Euler–Rayleigh sums for a finite-range well in five dimensions

(a) A particle in five dimensions has H = p² − λv, with ħ = 1, v = 1 + r³ for r < 1 and v = 0 beyond. Enclose the coupling λ₁ above which it has a negative level with angular momentum ℓ = 1. Also bound the next such coupling λ₂ with the same symmetry.
(b) As in (a), with ℓ = 2.

Bounds are rounded outwards (lower ones down, upper ones up). Gaps and percentages come from the rounded numbers as printed.

(a) Writing ψ = rYf(r), with Y a spherical harmonic, makes f a radial function in 7 dimensions, with ∇²f = f″ + 6f′/r and weight r⁶. At zero energy f ∝ 1/r⁵ outside, so f′(1) = −5f(1). The regular solution of −∇²f = λvf is Σ(−λ)ᵏfₖ, with f₀ = 1, and each rⁿ in vfₖ puts rⁿ⁺²/((n + 2)(n + 7)) into fₖ₊₁. With cₖ = fₖ(1) + fₖ′(1)/5, Σ(−λ)ᵏcₖ is entire of order ½ and equals Π(1 − λ/λⱼ). Newton's identities give sₖ = Σλⱼ⁻ᵏ, and sₖ^(−1/k) < λ₁ < sₖ₋₁/sₖ.

Order 1:
  f₁ = r²/14 + r⁵/50
  c₁ = 1/10 + 1/25 = 7/50
  s₁ = c₁ = 7/50
so λ₁ ≥ 7.14.

Order 2:
  f₂ = r⁴/504 + 4r⁷/3675 + r¹⁰/7500
  c₂ = 1/280 + 16/6125 + 1/2500 = 1613/245000
  s₂ = c₁s₁ − 2c₂ = 49/2500 − 1613/122500 = 197/30625
so λ₁ ≥ 12.46 and λ₁ ≤ 21.77.

Order 3:
  f₃ = r⁶/33264 + 271r⁹/11113200 + 449r¹²/74970000 + r¹⁵/2250000
  c₃ = 1/15120 + 271/3969000 + 449/22050000 + 1/562500 = 1387/8859375
  s₃ = c₁s₂ − c₂s₁ + 3c₃ = 197/218750 − 1613/1750000 + 1387/2953125 = 21193/47250000
so λ₁ ≥ 13.06 and λ₁ ≤ 14.35.

So 13.06 ≤ λ₁ ≤ 14.35, a gap of 9.8% of λ₁ itself. Numerically (uncertified) λ₁ ≈ 13.185. On the same scale the lower bounds 7.14, 12.46 and 13.06 miss it by 46%, 5.5% and 0.95%, and the upper bounds 21.77 and 14.35 by 65% and 8.8%.

Removing the first term from s₂, which works best, gives λ₂ ≥ (197/30625 − 1/14.35²)^(−1/2) ≥ 25.1, against about 45.5 (uncertified).

(b) Writing ψ = r²Yf(r), with Y a spherical harmonic, makes f a radial function in 9 dimensions, with ∇²f = f″ + 8f′/r and weight r⁸. At zero energy f ∝ 1/r⁷ outside, so f′(1) = −7f(1). The regular solution of −∇²f = λvf is Σ(−λ)ᵏfₖ, with f₀ = 1, and each rⁿ in vfₖ puts rⁿ⁺²/((n + 2)(n + 9)) into fₖ₊₁. With cₖ = fₖ(1) + fₖ′(1)/7, Σ(−λ)ᵏcₖ is entire of order ½ and equals Π(1 − λ/λⱼ).

Order 1:
  f₁ = r²/18 + r⁵/60
  c₁ = 1/14 + 1/35 = 1/10
  s₁ = c₁ = 1/10
so λ₁ ≥ 10.

Order 2:
  f₂ = r⁴/792 + 13r⁷/17640 + r¹⁰/10200
  c₂ = 1/504 + 13/8820 + 1/4200 = 163/44100
  s₂ = c₁s₁ − 2c₂ = 1/100 − 163/22050 = 23/8820
so λ₁ ≥ 19.5 and λ₁ ≤ 38.4.

Order 3:
  f₃ = r⁶/61776 + 97r⁹/6985440 + 313r¹²/85465800 + r¹⁵/3366000
  c₃ = 1/33264 + 97/3056130 + 313/31487400 + 1/1071000 = 107881/1484406000
  s₃ = c₁s₂ − c₂s₁ + 3c₃ = 23/88200 − 163/441000 + 107881/494802000 = 2161/19792080
so λ₁ ≥ 20.92 and λ₁ ≤ 23.89.

So 20.92 ≤ λ₁ ≤ 23.89, a gap of 14% of λ₁ itself. Numerically (uncertified) λ₁ ≈ 21.259. On the same scale the lower bounds 10.00, 19.50 and 20.92 miss it by 53%, 8.3% and 1.6%, and the upper bounds 38.40 and 23.89 by 81% and 12%.

Removing the first term from s₂, which works best, gives λ₂ ≥ (23/8820 − 1/23.89²)^(−1/2) ≥ 34.1, against about 61.7 (uncertified).